Ising model on the centred rectangular lattice: how to share the energy among clusters

The infinite centred rectangular lattice consists of the integer points (x, y) with x + y even, with metric R² = x² + 2y². Each site has a spin σ = ±1, and H = Σ J σᵢσⱼ − Σ h σᵢ, counting each pair once, with couplings labelled by symmetry class.

class | R² | example | pairs per site
1 | 3 | (0,0) to (1,1) | 2
2 | 4 | (0,0) to (2,0) | 1

Bound the ground-state energy per site, E₀, for (J₁, J₂, h) = (3, 2, 6), (3, −2, 9) and (−5, 5, 1).

With spatial averages M = ⟨σ⟩ and C = ⟨σᵢσⱼ⟩, the energy per site is E = 2J₁C₁ + J₂C₂ − hM. If a cluster's energy ε averages to E over its symmetry images, then E₀ ≥ min ε. Equal shares divide each coefficient by the number of such terms in the cluster. Optimized shares, from a linear program, move weight between terms that are congruent under the lattice's symmetries. Consistent marginals also allow differences of congruent products that are not in H, which average to zero too. Every bound is checked exactly on all states. The clusters need not be nested, and a site's letter also stands for its value.

sites | cluster | terms in M, C₁, C₂ | states up to symmetry
4 | a (1,−1), b (0,0), c (2,0), d (1,1) | 4, 4, 1 | 9
5 | a (0,0), b (2,0), c (1,1), d (0,2), e (2,2) | 5, 4, 2 | 14
8 | a (−2,0), b (0,0), c (2,0), d (−1,1), e (1,1), f (−2,2), g (0,2), k (2,2) | 8, 8, 5 | 84
10 | a (−2,0), b (0,0), c (2,0), d (−3,1), e (−1,1), f (1,1), g (3,1), k (−2,2), l (0,2), m (2,2) | 10, 12, 7 | 312
12 | a (0,−2), b (2,−2), c (−1,−1), d (1,−1), e (3,−1), f (0,0), g (2,0), k (−1,1), l (1,1), m (3,1), o (0,2), p (2,2) | 12, 16, 7 | 1104

The 4-site cluster can be checked by hand. The table below lists its states up to symmetry, with their sums of the terms in M, C₁, C₂, and their energies.
For (3, 2, 6), equal shares for (M, C₁, C₂) are (−3/2, 3/2, 2), which gives ε₁ ≥ −5. Adding (1/6)(a + d) − (1/6)(b + c), which averages to 0, gives ε₁′ ≥ −14/3.
For (3, −2, 9), equal shares are (−9/4, 3/2, −2), which gives ε₂ ≥ −8.
For (−5, 5, 1), equal shares are (−1/4, −5/2, 5), which gives ε₃ ≥ −6.

abcd | sums of its terms | 2ε₁ | 3ε₁′ | 4ε₂ | 4ε₃
++++ | 4, 4, 1 | 4 | 6 | −20 | −24
+++− | 2, 0, 1 | −2 | −4 | −26 | 18
++−+ | 2, 0, −1 | −10 | −14 | −10 | −22
++−− | 0, 0, −1 | −4 | −6 | 8 | −20
+−−+ | 0, −4, 1 | −8 | −10 | −32 | 60
+−−− | −2, 0, 1 | 10 | 16 | 10 | 22
−++− | 0, −4, 1 | −8 | −14 | −32 | 60
−+−− | −2, 0, −1 | 2 | 2 | 26 | −18
−−−− | −4, 4, 1 | 28 | 42 | 52 | −16

For (3, 2, 6), take σ = −1 only where x ≡ 0 mod 3 (3-site cell). Its moments (M, C₁, C₂) are (1/3, −1/3, −1/3), so E₀ ≤ −14/3. The table gives a lowest state of each cluster under equal shares, and its lower bounds. Gaps, in brackets, are relative to the ordering energy (a uniformly random configuration’s energy minus this one’s), 14/3. Consistent marginals gain nothing over optimized shares on these clusters.

sites | lowest state | equal | optimized
4 | ++−+ | −5 (7.1%) | −14/3
5 | ++−++ | −38/5 (63%) | −14/3
8 | +++−−+++ | −7 (50%) | −14/3
10 | +++−−−−+++ | −26/5 (11%) | −14/3
12 | +−−+++−−+++− | −34/7 (4.1%) | −14/3

So E₀ = −14/3. On 4 sites equal shares pick ++−+, which, averaged over the cluster's symmetries, gives ⟨b⟩ = 0 but ⟨a⟩ = 1, although these are congruent.

For (3, −2, 9), take σ = −1 only where x ≡ 0 mod 2 (2-site cell). Its moments are (0, −1, 1), so E₀ ≤ −8. Gaps, in brackets, are relative to the ordering energy, 8. Consistent marginals gain nothing over optimized shares on these clusters. An entry “same” repeats the bound to its left.

sites | lowest state | equal | optimized
4 | +−−+ | −8 | same
5 | ++−++ | −67/5 (68%) | −8
8 | +++−−+++ | −25/2 (56%) | −8
10 | +++−−−−+++ | −49/5 (23%) | −8
12 | +++++−−+++++ | −8 | same

So E₀ = −8. On 5 sites equal shares pick ++−++, which gives ⟨c⟩ = −1 but ⟨a⟩ = 1.

For (−5, 5, 1), take σ = +1 everywhere. Its moments are (1, 1, 1), so E₀ ≤ −6. Gaps, in brackets, are relative to the ordering energy, 6. Consistent marginals gain nothing over optimized shares on these clusters.

sites | lowest state | equal | optimized
4 | ++++ | −6 | same
5 | +++++ | −6 | same
8 | ++−+−++− | −25/4 (4.2%) | −6
10 | +−+++−++−+ | −767/105 (22%) | −6
12 | +−++−+−++−+− | −307/42 (22%) | −6

So E₀ = −6. On 8 sites equal shares pick ++−+−++−, which gives ⟨bd⟩ = 0 but ⟨ad⟩ = 1.

The linear programs for the two largest clusters took 0.1 s on 10 sites and 0.8 s on 12 sites.